A strict-correlation bound on the ground state of four electrons hopping on 9 sites of a triangular lattice

A finite lattice model has four spin-½ electrons, at most two per site. Along two unit vectors at 60°, the sites are A (2,0), B (3,0), C (0,1), D (1,1), E (2,1), F (3,1), G (0,2), H (1,2), J (2,2):

     A B
  C D E F
   G H J

The Coulomb pair energy 100/r is rounded to w = 100, 58, 50, 38, 33 at squared distances r² = 1, 3, 4, 7, 9. A pair on one site has w = 200. An attraction −w to each of A and J (−200 on the site itself) gives the rounded site energies v = A −250, B −158, C −96, D −158, E −200, F −158, G −100, H −158, J −250. With n_i counting the particles on site i, the Hamiltonian is Ĥ = T + Σ v_i n_i + W, where W is the total repulsion and T hops with amplitude −t = −10 along the bonds AB, AD, AE, BE, BF, CD, CG, DE, DG, DH, EF, EH, EJ, FJ, GH, HJ. E₀ is its lowest eigenvalue.

Bounds are rounded outwards (lower ones down, upper ones up). Gaps come from the printed numbers.

The pair energies are
    A   B   C   D   E   F   G   H   J
A 200 100  58 100 100  58  50  58  50
B     200  38  58 100 100  38  50  58
C         200 100  50  33 100  58  38
D             200 100  50 100 100  58
E                 200 100  58 100 100
F                     200  38  58 100
G                         200 100  50
H                             200 100
J                                 200

Upper bounds. Without hopping, the best configuration (list of occupied sites) is ACFJ, with repulsion 58 + 58 + 50 + 33 + 38 + 100 = 337 and site energy −754, so E₀ ≤ −417. A trial vector from diagonalizing 1296 states of least |S_z| gives E₀ ≤ −465.64, with ⟨n⟩ = A 1.03, B 0.19, C 0.44, D 0.18, E 0.20, F 0.38, G 0.33, H 0.08, J 1.18 (rounding makes them total 4.01). Gaps are relative to the 48.64 that hopping gains.

Lower bounds. For any potential u, Ĥ = (T + Σ (v_i + u_i) n_i) + (W − Σ u_i n_i). The first part describes free fermions, and is at least the sum of its lowest filled levels, which are rounded down here. The second is classical, and is at least its minimum over the 414 configurations.
1. Take u = 0. The filled levels sum to −2·257.87 − 2·251.93 = −1019.60. The classical minimum is 322, at BCGJ. So E₀ ≥ −697.60 (gap 477%).
2. Take u = −v, which leaves bare hopping. The filled levels sum to −2·38.85 − 2·20.51 = −118.72. The classical minimum is 337 − 754 = −417, at ACFJ. So E₀ ≥ −535.72 (gap 144%).
3. Take the mean field of the trial occupations, Σ_{j≠i} w_ij ⟨n_j⟩ + 100⟨n_i⟩, rounded and shifted: u = (54, 58, 0, 90, 131, 61, 13, 80, 56). The filled levels sum to −2·199.58 − 2·196.37 = −791.90. The classical minimum is 396 − 269 = 127, at BCEH (tied with BDFH and CEFH). So E₀ ≥ −664.90 (gap 410%).
4. Maximize over u, which is Kohn–Sham theory with the strictly correlated functional, and round: u = (141, 68, 0, 81, 129, 68, 11, 81, 149). The filled levels sum to −2·126.88 − 2·110.52 = −474.80. The classical minimum is 346 − 369 = −23, at ABGJ (tied with ABHJ, ACEJ, ADFJ and AFGJ). So E₀ ≥ −497.80 (gap 66%).

Before u is rounded, mixtures of the free ground states and of the classical minima share one density, A 1.00, B 0.23, C 0.31, D 0.32, E 0.31, F 0.45, G 0.22, H 0.15, J 1.00 (uncertified; rounding makes them total 3.99). The determinant of the filled levels is itself a trial state, with energy at most −423.2. The gap of 32.16 has two sources: the trial vector lies 18.46 above step 4's sum of levels and 13.70 above its classical minimum. Eight of the vector's likeliest configurations are
configuration | repulsion W | Σu | W − Σu above its minimum | probability
ACFJ | 58 + 58 + 50 + 33 + 38 + 100 = 337 | 358 | 2 | 0.139
AFGJ | 58 + 50 + 50 + 38 + 100 + 50 = 346 | 369 | 0 | 0.112
ACJJ | 58 + 50 + 50 + 38 + 38 + 200 = 434 | 439 | 18 | 0.091
ACEJ | 58 + 100 + 50 + 50 + 38 + 100 = 396 | 419 | 0 | 0.086
ADFJ | 100 + 58 + 50 + 50 + 58 + 100 = 416 | 439 | 0 | 0.073
ABGJ | 100 + 50 + 50 + 38 + 58 + 50 = 346 | 369 | 0 | 0.066
ABCJ | 100 + 58 + 50 + 38 + 58 + 38 = 342 | 358 | 7 | 0.064
AEGJ | 100 + 50 + 50 + 58 + 100 + 50 = 408 | 430 | 1 | 0.059

Changing the hopping, with u optimized anew and each gap relative to that hopping's gain:
t | E₀ ≥, with u = 0 | E₀ ≥, best u | E₀ ≤ | gap
2 | −678.7 | −426.95 | −420.75 | 165%
5 | −682.6 | −451.21 | −434.46 | 96%
10 | −697.6 | −497.80 | −465.64 | 66%
20 | −755.0 | −593.96 | −542.38 | 41%
50 | −1008.4 | −888.94 | −824.60 | 16%
200 | −2700.4 | −2623.14 | −2540.51 | 3.9%